Bounds on the spin states of ions of spin 1/2 and 1 joined by a ligand at 100°

The cluster has five orbitals and seven electrons, with model parameters in eV:
- ion A: orbital d₁ at ε = −1; U = 6
- ligand L: orbitals x and y at ε = −6; U = 3, J = 0.6
- ion B: orbitals d₁ and d₂ at ε = −5; U = 6, J = 1
Each atom has Σ εᵢnᵢ + U Σ nᵢ↑nᵢ↓, plus Kanamori's (U − 5J/2)nᵢnⱼ − 2J Sᵢ·Sⱼ + J(c†ᵢ↑c†ᵢ↓cⱼ↓cⱼ↑ + h.c.) for each pair of its orbitals. The hopping −t Σσ (c†ᵢσ cⱼσ + h.c.) has t = 0.92 for A(d₁)–L(x); t = −0.92 for B(d₁)–L(x); t = 0.77 for A(d₁)–L(y) and B(d₁)–L(y); t = −0.1 for A(d₁)–B(d₁).

E(S) is this finite model's lowest energy with total spin S, measured from −20 eV, the rounded minimum without hopping. Which spin is lowest, and how much of the Hilbert space does a proof need?

Bounds are rounded outwards (lower ones down, upper ones up, after a tiny safety margin that can shift even round values). Differences and percentages come from the printed numbers.

Write n(s) for an atom with n electrons and spin s. The atomic multiplets used below are
- A: 0(0) at 0; 1(1/2) at −1; 2(0) at 4
- L: 2(1) at −10.8; 2(0) at −9.6 and −8.4; 3(1/2) at −12; 4(0) at −12
- B: 1(1/2) at −5; 2(1) at −7; 2(0) at −5; 3(1/2) at −2

Sort the states of spin S into classes by the multiplet on each atom. If a state's parts have lengths xₖ, then ⟨H⟩ ≥ Σ fₖxₖ² − 2Σ τₖₗxₖxₗ, where fₖ is class k's atomic energy and τₖₗ, for l < k, is the norm of the hopping between two classes. So this comparison matrix's lowest eigenvalue bounds E(S) from below. H also conserves the parity of the electron count in each of {A(d₁), L(x), L(y), B(d₁)} and B(d₂), so each parity sector can have its own matrix, and E(S) is at least the least of their bounds. Numerically a lowest state lies in (even, odd) for S = 1/2 and 3/2. There the matrix has 10 classes for S = 1/2 and four classes for S = 3/2.

class | A L B | f | τ to earlier rows, S = 1/2 | τ to earlier rows, S = 3/2 | x² at the bound, S = 3/2 | true weight
1 | 1(1/2) 4(0) 2(1) | 0 | – | – | 0.902 | 0.905
2 | 1(1/2) 4(0) 2(0) | 2 | – | no such state | – | –
3 | 1(1/2) 3(1/2) 3(1/2) | 5 | 1.20 to 1, 1.20 to 2 | 1.20 to 1 | 0.048 | 0.047
4 | 2(0) 3(1/2) 2(1) | 5 | 1.20 to 1, 0.100 to 3 | 1.20 to 1, 0.100 to 3 | 0.048 | 0.046
5 | 0(0) 4(0) 3(1/2) | 6 | 0.122 to 1, 0.0707 to 2, 1.70 to 3 | no such state | – | –
6 | 2(0) 3(1/2) 2(0) | 7 | 1.20 to 2, 0.100 to 3 | no such state | – | –
7 | 2(0) 4(0) 1(1/2) | 7 | 0.122 to 1, 0.0707 to 2, 1.47 to 4, 0.848 to 6 | no such state | – | –
8 | 2(0) 2(1) 3(1/2) | 11.2 | 1.20 to 3, 0.600 to 4, 1.04 to 6 | 1.20 to 3, 1.20 to 4 | 0.002 | 0.002
9 | 2(0) 2(0) 3(1/2) | 12.4 | 1.20 to 3, 1.04 to 4, 0.600 to 6 | no such state | – | –
10 | 2(0) 2(0) 3(1/2) | 13.6 | 1.20 to 3, 1.04 to 4, 0.600 to 6 | no such state | – | –

With their entries unrounded, the matrices' lowest eigenvalues are at least −0.7029 and −0.5528. Next, keep all states below a cut in f. Alone they give an upper bound. Keeping their coupling to the rest, whose own block is replaced by floors from its comparison matrix, gives a lower bound. For S = 3/2 the cuts keep 1, 1, 7, 7 and 10 of 10 states. The last row is a verified diagonalization, and the others took 0.1 s in all.

method | E(1/2) | E(3/2)
classes by charge alone | ≥ −0.9463 | ≥ −0.5577
classes by multiplet | ≥ −0.7718 | ≥ −0.5577
classes by multiplet and parity | ≥ −0.7029 | ≥ −0.5528
cut at 1 eV | [−0.703, 0.001] | [−0.553, 0.001]
cut at 3 eV | [−0.703, 0.001] | [−0.553, 0.001]
cut at 6 eV | [−0.5440, −0.5206] | [−0.5444, −0.5230]
cut at 10 eV | [−0.5426, −0.5221] | [−0.5444, −0.5230]
cut at 16 eV | [−0.5426, −0.5425] | [−0.5444, −0.5443]
all states | [−0.54254, −0.54253] | [−0.54431, −0.54430]

For S = 3/2 the multiplet bound in the sector shown misses the last row's upper end by 0.0085 eV, or 1.6% of |E(3/2)|, which measures the gain from hopping. Making the true state's couplings between classes all negative changes nothing, so the slack comes from its parts not attaining the norms and floors. The ground state is a quartet, and the doublet is 1.76 to 1.78 meV higher. Given its upper bound, the rows down to the cut at 6 eV already exclude the other spin shown. Comparing the bounds by multiplet and parity with each other would wrongly favour S = 1/2.

With every hopping scaled, the bound by multiplet and parity and a numerical eigenvector give these brackets.

factor | E(1/2) | E(3/2) | width/|E(3/2)|
0.25 | [−0.0373, −0.0360] | [−0.03602, −0.03586] | 0.45%
0.5 | [−0.156, −0.142] | [−0.1431, −0.1419] | 0.85%
1.5 | [−1.752, −1.145] | [−1.177, −1.152] | 2.2%
2 | [−3.203, −1.895] | [−1.958, −1.911] | 2.5%